A particle in a polyomino of 18 squares

· A B · · ·
· C D E · ·
· F G H I ·
J K L M N O
· P · Q R ·

A to R are unit squares. Bound the lowest eigenvalue λ of the continuum −∇² in the lettered region, with ψ = 0 on its walls. Is the five-point finite-difference eigenvalue a bound here?

Bounds are rounded outwards (lower ones down, upper ones up). Gaps and percentages come from the printed bounds.

Enlarging the region lowers λ, so the enclosing 6×5 box gives λ ≥ π²(1/36 + 1/25) ≥ 0.6689. Rounding it into a disc of the same area 18 also lowers it (Faber–Krahn), so λ ≥ 2.4048²π/18 ≥ 1.009. Along a wall-to-wall chord of length ℓ, the kinetic energy is at least π²/ℓ² per unit probability. Summed over the axis-parallel chords through a point, 1/ℓ² is 1/36 + 1/25 = 61/900 in K; 1/36 + 1/16 = 13/144 in L and M; 1/25 + 1/16 = 41/400 in F; 1/16 + 1/16 = 1/8 in G and H; 1/36 + 1/9 = 5/36 in N; 1/25 + 1/9 = 34/225 in C; and no less in A, B, D, E, I, J, O, P, Q and R. So λ ≥ 61π²/900 ≥ 0.6689.

The inscribed 3×3 rectangle CDEFGHKLM gives λ ≤ 2π²/9 ≤ 2.194. A better trial state mixes the normalized ground states of four rectangles, each extended by zero: u₁ on CDEFGHKLM (3×3, level 2.194), u₂ on ABCDFGKL (2×4, level 3.085), u₃ on FGHIKLMN (4×2, level 3.085) and u₄ on HIMNQR (2×3, level 3.565). Where they overlap, (∫uᵢuⱼ, ∫∇uᵢ·∇uⱼ) is (0.722, 1.24) for u₁u₂ and u₁u₃; (0.113, −0.384) for u₁u₄; (0.360, 0.445) for u₂u₃; (0.486, 0.834) for u₃u₄. These are rounded to the safe side, and ψ = 5u₁ + u₂ + u₃ + 2u₄ has ∫ψ² ≥ 50.364 and ∫|∇ψ|² ≤ 96.626, so λ ≤ 1.919.

Hersch's method gives each shared edge its own number p, and adds p∫ψ² over that edge to the energy on one side and −p∫ψ² on the other, which changes nothing in total. Each square then separates into intervals with these Robin coefficients at their ends (∞ at walls), and λ is at least the lowest square's level. The table gives each interval's two coefficients and its ground state, with rounded constants and coordinates measured within the square, and adds up the exact levels, each rounded down.

square | x ends: ground state | y ends: ground state | level ≥
A | (∞, −0.54): sin(1.12x) | (−0.92, ∞): sin(0.486(1−y)) | 1.259 + 0.236 = 1.495
B | (0.54, ∞): sin(1.85(1−x)) | (−1.57, ∞): sinh(1.38(1−y)) | 3.438 − 1.918 = 1.520
C | (∞, −0.58): sin(1.08x) | (−0.26, 0.92): sin(0.586(1−y) + 0.57) | 1.159 + 0.343 = 1.502
D | (0.58, 0.6): cos(1.04x − 0.51) | (−0.38, 1.57): sin(0.649(1−y) + 0.39) | 1.072 + 0.421 = 1.493
E | (−0.6, ∞): sin(1.05(1−x)) | (−0.87, ∞): sin(0.616(1−y)) | 1.108 + 0.380 = 1.488
F | (∞, −0.67): sin(0.963x) | (0.34, 0.26): cos(0.755y − 0.42) | 0.927 + 0.569 = 1.496
G | (0.67, 0.17): cos(0.858x − 0.66) | (0.42, 0.38): cos(0.866y − 0.45) | 0.736 + 0.749 = 1.485
H | (−0.17, 1.16): sin(0.768(1−x) + 0.58) | (0.2, 0.87): cos(0.949y − 0.21) | 0.589 + 0.901 = 1.490
I | (−1.16, ∞): sinh(0.704(1−x)) | (−0.23, ∞): sin(1.41(1−y)) | −0.496 + 1.985 = 1.489
J | (∞, −2.91): sinh(2.89x) | (∞, ∞): sin(πy) | −8.365 + 9.869 = 1.504
K | (2.91, −0.42): sin(0.823x + 0.28) | (2.91, −0.34): sin(0.910y + 0.30) | 0.677 + 0.828 = 1.505
L | (0.42, −0.34): sinh(0.247x + 0.68) | (∞, −0.42): sin(1.25y) | −0.062 + 1.551 = 1.489
M | (0.34, 0.53): cos(0.896x − 0.36) | (1.51, −0.2): sin(0.831y + 0.50) | 0.803 + 0.691 = 1.494
N | (−0.53, 2.91): sin(0.679(1−x) + 0.23) | (1.03, 0.23): cos(1.02y − 0.79) | 0.460 + 1.030 = 1.490
O | (−2.91, ∞): sinh(2.89(1−x)) | (∞, ∞): sin(πy) | −8.365 + 9.869 = 1.504
P | (∞, ∞): sin(πx) | (∞, −2.91): sinh(2.89y) | 9.869 − 8.365 = 1.504
Q | (∞, 0.4): sin(1.79x) | (∞, −1.51): sinh(1.30y) | 3.206 − 1.696 = 1.510
R | (−0.4, ∞): sin(1.26(1−x)) | (∞, −1.03): sinh(0.301y) | 1.598 − 0.091 = 1.507

Hence λ ≥ 1.485, set by G. Subdividing tightens this. Each row below uses the optimal p on its grid for the lower bound, and Rayleigh–Ritz with piecewise biquadratic functions for the upper one. Graded parts grow as 1:3:5:… from both ends.

parts per side | numbers p | functions | lower | upper | gap/upper | time
1 | 24 | 49 | 1.492 | 1.655 | 9.8% | 8 ms
2 equal | 120 | 241 | 1.557 | 1.641 | 5.1% | 20 ms
4 equal | 528 | 1057 | 1.596 | 1.634 | 2.3% | 60 ms
8 equal | 2208 | 4417 | 1.614 | 1.632 | 1.1% | 0.2 s
8 graded | 2208 | 4417 | 1.6210 | 1.6299 | 0.55% | 0.3 s
16 graded | 9024 | 18049 | 1.6271 | 1.6297 | 0.16% | 1.2 s

The certificate's 1.485 closes 77% of the gap between Faber–Krahn's 1.009 and the upper bound 1.6297.

On a box, the five-point Laplacian always underestimates λ. On this region it gives, in floating point:

spacing | inner points | eigenvalue | verdict
1/2 | 49 | 1.7047 | too high
1/3 | 127 | 1.6797 | too high
1/4 | 241 | 1.6660 | too high
1/6 | 577 | 1.6521 | too high
1/8 | 1057 | 1.6454 | too high
1/12 | 2449 | 1.6391 | too high
1/16 | 4417 | 1.6361 | too high
1/24 | 10081 | 1.6335 | too high

So it is not a lower bound here.